Three pairs in 10 levels with a shell gap, with a repulsion that is offset near the Fermi level

A grain has 10 twofold levels at ε₁, …, ε₁₀ = 0, 1, 2, 7, 8, 9, 10, 11, 12, 13. With b_i† creating a pair in level i and n_i = b_i†b_i = 0 or 1, H = Σ 2ε_i n_i − Σ G_ij b_i†b_j, where G_ij = 0.8 if both i and j lie in 2…5, and −0.8 otherwise. Bound the lowest energy E of 6 electrons that are all paired (120 states).

Bounds are rounded outwards (lower ones down, upper ones up). Gaps come from the printed numbers.

The best single filling of three levels gives E ≤ 6 − 0.8 = 5.2. Second-order perturbation theory lowers that by 0.8²/10 + 0.8²/12 + 0.8²/12 + 0.8²/12.4 + … (21 terms) ≈ 0.778, to 4.422, which the bounds below show to be over E. ⟨H⟩ is linear in the positive matrix P_ij = ⟨b_i†b_j⟩ of trace 3, and a single pair's energies are ≥ −0.48, 1.49, 3.43, 12.82, …, so E ≥ 3·(−0.48) = −1.44. Yang's cap of 3·8/10 = 12/5 on P's eigenvalues gives E ≥ (12/5)·(−0.48) + (3/5)·1.49 ≥ −0.26.

Projected BCS gives E ≤ 4.5716 and diagonalization gives E ≤ 4.3583, a gain of 0.8417 on the single filling, and gaps are shares of that. Minimizing ⟨H⟩ under more and more conditions that every state obeys (⪰ 0 marks a Gram matrix) gives lower bounds:
(1) P ⪰ 0, ⟨n_i⟩ ≤ 1 and Σ⟨n_i⟩ = 3 (55 moments, 20 ms): E ≥ −0.7940, gap 612%. This optimum has |P(1,2)| = 1.00, above √((1 − ⟨n₁⟩)(1 − ⟨n₂⟩)) = √((1 − 1.00)(1 − 1.00)), which (2) forbids.
(2) Holes, ⟨b_i b_j†⟩ ⪰ 0 (55 moments, 20 ms): E ≥ 4.3382, gap 2.4%.
(3) Positive density matrices for all 45 sets of two levels (100 moments, 90 ms): E ≥ 4.3382, no gain to these digits.
(4) ⟨n_i n_j⟩ ⪰ 0 and Σ_j ⟨n_i n_j⟩ = 3⟨n_i⟩ (100 moments, 0.1 s): E ≥ 4.3382, no gain to these digits. This optimum violates (5), with the eigenvalue −0.0036 at k = 1.
(5) The 20 matrices ⟨m b_i†b_j + (1 − m) b_j b_i†⟩ ⪰ 0, with m = n_k or 1 − n_k and i, j ≠ k (100 moments, 0.1 s): E ≥ 4.3382, no gain to these digits.
(6) Both halves of (5) separately, with Σ_(k≠i,j) ⟨n_k b_i†b_j⟩ = 2 P_ij for i ≠ j (460 moments, 0.3 s): E ≥ 4.3514, gap 0.82%.
At (5), dropping (2) gives 4.3239, (3) gives 4.3382 and (4) gives 4.3382.

Some of the moments at some of these optima (uncertified), beside the trial states':
optimum | (1) | (2) | (4) | (6) | projected BCS | diagonalization
⟨n₁⟩ | 1.00 | 0.99 | 0.99 | 0.99 | 1.00 | 0.99
⟨n₂⟩ | 1.00 | 0.97 | 0.97 | 0.98 | 0.98 | 0.98
⟨n₃⟩ | 0.91 | 0.97 | 0.97 | 0.97 | 0.97 | 0.97
⟨n₄⟩ | 0.05 | 0.03 | 0.03 | 0.03 | 0.02 | 0.03
⟨n₅⟩ | 0.04 | 0.02 | 0.02 | 0.02 | 0.02 | 0.02
⟨n₆⟩ | 0.003 | 0.01 | 0.01 | 0.01 | 0.005 | 0.01
⟨n₇⟩ | 0.002 | 0.005 | 0.005 | 0.005 | 0.004 | 0.005
⟨n₁₀⟩ | 0.001 | 0.003 | 0.003 | 0.003 | 0.002 | 0.003
P(3,1) | −0.95 | −0.01 | −0.01 | −0.01 | −0.002 | −0.01
P(3,2) | 0.95 | 0.03 | 0.03 | 0.03 | 0.03 | 0.03
P(3,4) | 0.21 | 0.12 | 0.12 | 0.11 | 0.11 | 0.11
P(3,5) | 0.18 | 0.10 | 0.10 | 0.09 | 0.09 | 0.09
P(3,10) | −0.03 | −0.03 | −0.03 | −0.03 | −0.03 | −0.03
P's top eigenvalue | 3.00 | 1.07 | 1.07 | 1.06 | 1.05 | 1.06

In all, E is 4.3514 to 4.3583, with the lower bound from step (6), whose own certificate isn't printed. Other sectors are bounded by separate runs of step (6) and of the trial states. A single electron added to level 4 blocks it and brings ε = 7, for an energy of 11.6164 to 11.6189, while 3 pairs have 4.3514 to 4.3583 and 4 have 16.9159 to 16.9324. The first minus the mean of the other two, an odd–even difference, is 0.9710 to 0.9853, so an unpaired electron in this level costs energy.